Ranking 4 shapes of H₈⁷⁺

Shape I: Sites 1–8 are fixed at (0,0,1), (1,0,0), (2,0,1), (2,1,0), (2,1,2), (3,1,1), (3,2,2) and (3,3,1), in units of 1.4/√2.
Shape II: Sites 1–8 are fixed at (0,0,1), (0,1,0), (1,0,0), (1,2,0), (1,3,1), (2,1,0), (2,2,1) and (3,1,1), in units of 1.4/√2.
Shape III: Sites 1–8 are fixed at (0,0,0), (0,0,2), (0,1,1), (1,0,1), (1,1,0), (1,1,2), (1,2,1) and (2,1,1), in units of 1.4/√2.
Shape IV: Sites 1–8 are fixed at (0,1,1), (1,0,1), (2,0,0), (2,0,2), (2,1,1), (2,2,0), (2,2,2) and (3,0,1), in units of 1.4/√2.
Each site holds a proton. An electron in ℝ³ has H = −½Δ − Σ Zᵢ/rᵢ in atomic units, Zᵢ being the 8 charges and rᵢ its distances to them. How do I, II, III and IV rank by the ground energy E, and by E + U with the nuclear repulsion U?

Bounds are rounded outwards (lower ones down, upper ones up). Differences and the percentage come from the printed bounds.

First, each one's point group, its repulsion, and the upper bound from an atomic orbital exp(−Zᵢrᵢ) on the best site:
I (C₂): U = 11/1.4 + 3/√3.92 + 8/√5.88 + 2/√9.8 + 1/√11.76 + 2/√13.72 + 1/4.2 is in [14.3800, 14.3801]. Site 3 feels the potential 4/1.4 + 1/1.98 + 1/2.42 + 1/3.13 ≈ 4.09, and gives E ≤ −4.13.
II (Cs): U = 12/1.4 + 2/√3.92 + 8/√5.88 + 2/2.8 + 4/√9.8 is in [14.8727, 14.8728]. Site 4 feels the potential 4/1.4 + 1/1.98 + 2/2.42 ≈ 4.19, and gives E ≤ −4.21.
III (C₂v): U = 18/1.4 + 4/√3.92 + 6/√5.88 is in [17.3518, 17.3519]. Site 3 feels the potential 6/1.4 + 1/1.98 ≈ 4.79, and gives E ≤ −4.63.
IV (Cs): U = 11/1.4 + 6/√3.92 + 8/√5.88 + 2/2.8 + 1/√9.8 is in [15.2204, 15.2205]. Site 5 feels the potential 6/1.4 + 1/1.98 ≈ 4.79, and gives E ≤ −4.63.

By Lieb's monotonicity theorem, E can't fall if none of the 28 distances shrinks.
E(III) ≤ E(I): sending III's sites 1–8 to I's 4, 5, 3, 6, 2, 7, 1, 8 stretches R₃₆ from 1.4 to 2.42, R₃₇ from 1.4 to 1.98, R₃₈ from 1.98 to 3.13, R₄₅ from 1.4 to 2.42, R₄₇ from 1.98 to 3.13, R₄₈ from 1.4 to 1.98 and 4 more.
E(III) ≤ E(II): sending III's sites 1–8 to II's 1, 5, 2, 4, 3, 7, 8, 6 stretches R₁₂ from 1.98 to 3.13, R₁₄ from 1.4 to 2.42, R₁₆ from 2.42 to 2.8, R₁₇ from 2.42 to 3.13, R₂₃ from 1.4 to 2.42, R₂₅ from 2.42 to 3.13 and 7 more.
E(III) ≤ E(IV): sending III's sites 1–8 to IV's 6, 7, 2, 5, 3, 4, 1, 8 stretches R₁₃ from 1.4 to 2.42, R₁₅ from 1.4 to 1.98, R₁₆ from 2.42 to 2.8, R₂₃ from 1.4 to 2.42, R₂₅ from 2.42 to 2.8, R₂₆ from 1.4 to 1.98 and 3 more.

Write E = −k²/2. Relative to −½Δ + k²/2, each k/rᵢ has the eigenvalue 1/n on the nth shell of Sturmians (hydrogen orbitals with exponent k) about its site. Raising these to 1/(N+1) past shell N can only strengthen the attraction, and dropping them only weaken it, so finite matrices enclose E (Birman–Schwinger). The table has these enclosures, and how many of the 6 pairs they order.
N | I | II | III | IV | by E | by E+U | time
2 | [−6.13, −3.02] | [−6.13, −3.06] | [−6.43, −3.74] | [−6.21, −3.24] | 0 | 0 | 0.2 s
4 | [−5.00, −4.43] | [−5.06, −4.63] | [−5.76, −5.56] | [−5.28, −4.94] | 3 | 3 | 0.2 s
6 | [−4.920, −4.847] | [−4.999, −4.952] | [−5.736, −5.710] | [−5.242, −5.208] | 6 | 6 | 0.5 s
9 | [−4.908, −4.893] | [−4.989, −4.976] | [−5.7291, −5.7203] | [−5.234, −5.222] | 6 | 6 | 3.2 s

With the best bounds above, the differences in E are IV − III in [0.486, 0.508], II − IV in [0.233, 0.258] and I − II in [0.068, 0.096]. So III < IV < II < I. The widest enclosure is 1.8% of the least difference between III and I, 0.8123. The differences in E + U are II − I in [0.396, 0.425], IV − II in [0.089, 0.115] and III − IV in [1.624, 1.646]. So I < II < IV < III.